The least kinetic energy at given moments

(a) A state of a particle on the unit 3-sphere has ⟨c⟩ = 4/17, ⟨c²⟩ = 9/34, ⟨c³⟩ = 2/17, ⟨c⁴⟩ = 37/272, ⟨c⁵⟩ = 5/68 and ⟨c⁶⟩ = 47/544, where c = cos θ and θ is the angle from a pole. Bound the least possible value T of ‖∇ψ‖² for such a state, with ‖ψ‖ = 1.
(b) As in (a), with ⟨c⟩ = 8/41, ⟨c²⟩ = 35/82, ⟨c³⟩ = 9/82, ⟨c⁴⟩ = 173/656, ⟨c⁵⟩ = 3/41 and ⟨c⁶⟩ = 243/1312.

Bounds are rounded outwards (lower ones down, upper ones up). Gaps and percentages come from the rounded numbers as printed.

(a) Every real W(θ) gives T ≥ ⟨div W − W²⟩, where div W = W′ + 2W cot θ. For W = ΣaᵢWᵢ that is a·b − a·Ma, with bᵢ = ⟨div Wᵢ⟩ and Mᵢⱼ = ⟨WᵢWⱼ⟩, and it is largest at Ma = b/2.

Take W₁ = sin θ:
  b₁ = ⟨3c⟩ = 12/17
  M₁₁ = ⟨−c² + 1⟩ = −9/34 + 1 = 25/34
The best field is W = (12/25) sin θ, so T ≥ ((12/25)·(12/17))/2 = 72/425 > 0.1694117.

Add W₂ = c sin θ:
  b₂ = ⟨4c² − 1⟩ = 18/17 − 1 = 1/17
  M₁₂ = ⟨−c³ + c⟩ = −2/17 + 4/17 = 2/17
  M₂₂ = ⟨−c⁴ + c²⟩ = −37/272 + 9/34 = 35/272
The best field is W = (388/747 − 184c/747) sin θ, so T ≥ ((388/747)·(12/17) − (184/747)·(1/17))/2 = 2236/12699 > 0.1760768.

Add W₃ = c² sin θ:
  b₃ = ⟨5c³ − 2c⟩ = 10/17 − 8/17 = 2/17
  M₁₃ = ⟨−c⁴ + c²⟩ = −37/272 + 9/34 = 35/272
  M₂₃ = ⟨−c⁵ + c³⟩ = −5/68 + 2/17 = 3/68
  M₃₃ = ⟨−c⁶ + c⁴⟩ = −47/544 + 37/272 = 27/544
The best field is W = (4640c²/35881 − 9832c/35881 + 17984/35881) sin θ, so T ≥ ((17984/35881)·(12/17) − (9832/35881)·(1/17) + (4640/35881)·(2/17))/2 > 0.1764459.

The given moments are those of ψ = 1 + c/2, as follows from ⟨cⁿ⁺²⟩/⟨cⁿ⟩ = (n + 1)/(n + 4) and odd moments vanishing on the bare measure. In those averages
  norm = ⟨c²/4 + c + 1⟩ = 1/16 + 1 = 17/16
  kinetic = ⟨−c²/4 + 1/4⟩ = −1/16 + 1/4 = 3/16
so T ≤ (3/16)/(17/16) = 3/17 < 0.1764706.

So 0.1764459 ≤ T ≤ 0.1764706, a gap of 0.014% of the upper bound. The successive lower bounds 0.1694117, 0.1760768 and 0.1764459 reach 96.0%, 99.78% and 99.986% of it.

(b) Take W₁ = sin θ:
  b₁ = ⟨3c⟩ = 24/41
  M₁₁ = ⟨−c² + 1⟩ = −35/82 + 1 = 47/82
The best field is W = (24/47) sin θ, so T ≥ ((24/47)·(24/41))/2 = 288/1927 > 0.149.

Add W₂ = c sin θ:
  b₂ = ⟨4c² − 1⟩ = 70/41 − 1 = 29/41
  M₁₂ = ⟨−c³ + c⟩ = −9/82 + 8/41 = 7/82
  M₂₂ = ⟨−c⁴ + c²⟩ = −173/656 + 35/82 = 107/656
The best field is W = (9560c/4637 + 944/4637) sin θ, so T ≥ ((944/4637)·(24/41) + (9560/4637)·(29/41))/2 > 0.788.

Add W₃ = c² sin θ:
  b₃ = ⟨5c³ − 2c⟩ = 45/82 − 16/41 = 13/82
  M₁₃ = ⟨−c⁴ + c²⟩ = −173/656 + 35/82 = 107/656
  M₂₃ = ⟨−c⁵ + c³⟩ = −3/41 + 9/82 = 3/82
  M₃₃ = ⟨−c⁶ + c⁴⟩ = −243/1312 + 173/656 = 103/1312
The best field is W = (−714592c²/756441 + 1617944c/756441 + 348652/756441) sin θ, so T ≥ ((348652/756441)·(24/41) + (1617944/756441)·(29/41) − (714592/756441)·(13/82))/2 > 0.816.

The given moments are those of ψ = 1 + c/2 + 2c², as follows from ⟨cⁿ⁺²⟩/⟨cⁿ⟩ = (n + 1)/(n + 4) and odd moments vanishing on the bare measure. In those averages
  norm = ⟨4c⁴ + 2c³ + 17c²/4 + c + 1⟩ = 1/2 + 17/16 + 1 = 41/16
  kinetic = ⟨−16c⁴ − 4c³ + 63c²/4 + 4c + 1/4⟩ = −2 + 63/16 + 1/4 = 35/16
so T ≤ (35/16)/(41/16) = 35/41 < 0.854.

So 0.816 ≤ T ≤ 0.854, a gap of 4.4% of the upper bound. The successive lower bounds 0.149, 0.788 and 0.816 reach 17%, 92.3% and 95.6% of it.